Weighted clusters for the spin-1/2 XXZ model on the triangle-decorated PtS net, J = (1, 1, 1), Δ = 3

Spins 1/2 sit on the infinite PtS net with an extra site joined to both ends of every bond. Its 3D cell has twelve sites (A1, A2, B1, B2, C1 to C8), and B1(0,−1,0) is B1 shifted by (0,−1,0) cells. Each cell's 24 bonds form three symmetry classes:
class 1, J₁ = 1: A1–B1, A1–B1(0,−1,0), A1–B2(0,0,1), A1–B2(0,−1,1), A2–B1, A2–B1(−1,0,0), A2–B2, A2–B2(−1,0,0) (original bonds, making a connected net)
class 2, J₂ = 1: A1–C2(0,−1,1), A1–C4, A1–C6, A1–C7, A2–C1, A2–C3, A2–C5(−1,0,0), A2–C8 (making four-arm stars)
class 3, J₃ = 1: B1–C1, B1–C3(1,0,0), B1–C6(0,1,0), B1–C7, B2–C2, B2–C4(0,0,−1), B2–C5, B2–C8 (making four-arm stars)
H = Σ J (SˣᵢSˣⱼ + SʸᵢSʸⱼ + Δ SᶻᵢSᶻⱼ) counts each bond once, with Δ = 3 and ħ = 1. Bound the ground-state energy per site, e.

Bounds are rounded outwards (lower ones down, upper ones up). Unless stated otherwise, gaps and percentages come from the printed numbers.

Let t₁, t₂, t₃ be the means of ⟨SˣSˣ + SʸSʸ⟩ over each class and z₁, z₂, z₃ those of ⟨SᶻSᶻ⟩ over each class. Then e = (2/3)t₁ + (2/3)t₂ + (2/3)t₃ + 2z₁ + 2z₂ + 2z₃. One bond splits by its total Sᶻ, with levels −1.25, −0.25, 0.75. Term by term, e ≥ −2 × 1.25 = −2.5000.

Any state bounds e from above. These repeat a unit along the given cell vectors, perhaps with commuting or disjoint gates on top, so that interval arithmetic can evaluate them on the infinite lattice.
optimized unit | repeated by | e ≤
twelve unentangled spins | (1,0,0) (0,1,0) (0,0,1) | −0.5416
twelve spins with 24 commuting gates exp(−iθSᶻSᶻ), one a bond, in local axes | (1,0,0) (0,1,0) (0,0,1) | −0.6441
one 14-site and one 10-site cluster | (1,0,0) (0,2,0) (0,0,1) | −0.6786
one 14-site and one 10-site cluster joined by five 4-site gates | (1,0,0) (0,2,0) (0,0,1) | −0.6978

For Anderson's cluster bound, spread one cell's total couplings, 8 for t₁, 8 for t₂, 8 for t₃, 24 for z₁, 24 for z₂ and 24 for z₃, over the matching terms in a cluster, to make an operator W. Averaged over its symmetry copies, ⟨W⟩ = 12e in the ground state, so e ≥ λ/12 for its lowest eigenvalue λ. The weights can be tuned, and other terms added with weights that cancel over equivalent places, since neither changes that average. These are six of 50 clusters tried with tuned weights, each the best trade-off of bound and simplicity in its size range, except V, picked as a weaker contrast:
I, A1 with four of its eight neighbours: A1, C2(0,−1,1), B2(0,−1,1), C4, B2(0,0,1)
II, a class-2 bond with five of its seven neighbours: A1, C2(0,−1,1), B2(0,−1,1), C6, B1(0,−1,0), C4, C7
III, C1 with its two neighbours and six further sites: C1, A2, B1, C8, B2, A2(1,0,0), C3(1,0,0), C7, C6(0,1,0)
IV, C1 with its two neighbours and nine further sites: C1, A2, B1, C8, B2, A2(1,0,0), C3(1,0,0), C5(−1,0,0), C7, C6(0,1,0), A1, A1(0,1,0)
V, a class-1 square with eight of its 20 neighbours: A1, B1, A1(0,1,0), B2(0,0,1), C4, C7, C2(0,0,1), C6(0,1,0), C1, C3(1,0,0), C5(0,0,1), C8(0,0,1)
VI, C1 with its two neighbours and eleven further sites: C1, A2, B1, C8, B2, A2(1,0,0), C3(1,0,0), C5(−1,0,0), B2(−1,0,0), C7, C6(0,1,0), A1, A1(0,1,0), C5

The table has certified lower bounds on e, with the number of free weights in brackets. The gap is from a row's best bound to the best trial state's energy, relative to that energy's magnitude, 0.6978.
cluster | sites | bonds by class | equal weights | tuned weights | added pair terms | added four-site terms | gap | seconds
I | 5 | 2+2+2 | −0.8334 | none free | none free | none free | 19% | <0.1
II | 7 | 2+4+2 | −1.2217 | −0.8334 (2) | −0.8334 (4) | −0.8334 (15) | 19% | 0.4
III | 9 | 4+3+5 | −1.0388 | −0.8139 (16) | −0.8063 (30) | not run | 16% | 0.8
IV | 12 | 6+6+5 | −0.9354 | −0.7590 (22) | −0.7574 (46) | not run | 8.5% | 7
V | 12 | 4+4+8 | −1.0866 | −0.8027 (2) | −0.7987 (4) | not run | 14% | 2
VI | 14 | 7+7+7 | −0.8334 | −0.7506 (30) | −0.7478 (72) | not run | 7.2% | 42
On VI, tuned weights close 61% of the gap from −0.8334 and added pair terms 2.1%.

Number the sites of V from 1 to 12. Each row's terms share its weight evenly.
for | terms | equal weight | mean in a ground state of that W | tuned weight
t₁ | 1–2, 1–4, 2–3, 3–4 | 8 | −0.073 | 8
t₂ | 1–5, 1–6, 3–7, 3–8 | 8 | −0.124 | 8
t₃ | 2–6, 2–8, 4–5, 4–7 | 4 | 0.006 | 6.3
t₃ | 2–9, 2–10, 4–11, 4–12 | 4 | −0.117 | 1.7
z₁ | 1–2, 1–4, 2–3, 3–4 | 24 | −0.216 | 24
z₂ | 1–5, 1–6, 3–7, 3–8 | 24 | −0.236 | 24
z₃ | 2–6, 2–8, 4–5, 4–7 | 12 | 0.222 | 22.8
z₃ | 2–9, 2–10, 4–11, 4–12 | 12 | −0.236 | 1.2
Equal weights let z₃ be −0.236 on 2–9 but 0.222 on the equivalent 2–6. Tuning gives these two terms the weights 0.30 and 5.7, and both means become −0.095 in a mixture of the tuned W's lowest states. For total Sᶻ = 0, 1, 2, 3, 4, W's lowest levels are −9.6321, −9.6316, −9.6323, −9.0391, −7.3607, and no other sector goes below the least of them. With these rounded weights, interval Cholesky factorization proves W ≥ −9.6324, so e ≥ −0.8027.

That optimum still tells apart operators that the lattice makes equivalent. Added terms equalize the sets (a) and (b) in turn.
set | added terms | mean just before its turn | weight
(a) | SˣSˣ + SʸSʸ on 5–7, 6–8 | −0.006 | −0.3
(a) | SˣSˣ + SʸSʸ on 9–10, 11–12 | 0.184 | 0.3
(b) | Sᶻ₅Sᶻ₇, Sᶻ₆Sᶻ₈ | 0.024 | −0.2
(b) | Sᶻ₉Sᶻ₁₀, Sᶻ₁₁Sᶻ₁₂ | 0.079 | 0.2
The eight earlier weights are now 8, 8, 5.7, 2.3, 24, 24, 23, 1. With this rounding, W ≥ −9.5870, so e ≥ −0.7990, a gain of 0.0037. With unrounded weights, the two steps bring 88% and 12% of the gain. The table's −0.7987 comes from a separate certificate, with the weights tuned to seven decimals.

The best lower bound is the table's entry for VI with added pair terms, whose certificate isn't printed. So −0.7478 ≤ e ≤ −0.6978, which is 0.1562 to 0.2062 below the unentangled state's −0.5416.
uncertified mean | optimum of cluster VI | best trial state | difference × coefficient in e
t₁ | −0.0086 | 0.0140 | 0.0151
t₂ | −0.2308 | −0.1177 | 0.0754
t₃ | −0.1572 | −0.2337 | −0.0510
z₁ | 0.0131 | 0.0520 | 0.0778
z₂ | −0.1256 | −0.1804 | −0.1096
z₃ | −0.1291 | −0.1081 | 0.0420
The last column adds up to 0.0497, which differs from cluster VI's gap of 0.0500 owing to rounding.

Retuning cluster IV, without added terms, at other values of Δ gives these bounds, beside some of its uncertified means:
Δ | e ≥ | z₁ | z₂ | z₃
0 | −0.3076 | −0.01 | −0.10 | −0.07
1 | −0.4437 | −0.01 | −0.12 | −0.09
2 | −0.5985 | −0.001 | −0.13 | −0.10
4 | −0.9219 | 0.004 | −0.14 | −0.11
5 | −1.0860 | 0.01 | −0.14 | −0.11
7 | −1.4161 | 0.01 | −0.14 | −0.12
Used as a trial state at another Δ, the original ground state has energy e + ((2/3)z₁ + (2/3)z₂ + (2/3)z₃)(Δ − 3), which can't be below that row's bound. Since e ≤ −0.6978, Δ = 7 gives (2/3)z₁ + (2/3)z₂ + (2/3)z₃ ≥ (−1.4161 + 0.6978)/4 ≥ −0.180 and Δ = 0 gives (2/3)z₁ + (2/3)z₂ + (2/3)z₃ ≤ (−0.3076 + 0.6978)/(−3) ≤ −0.130.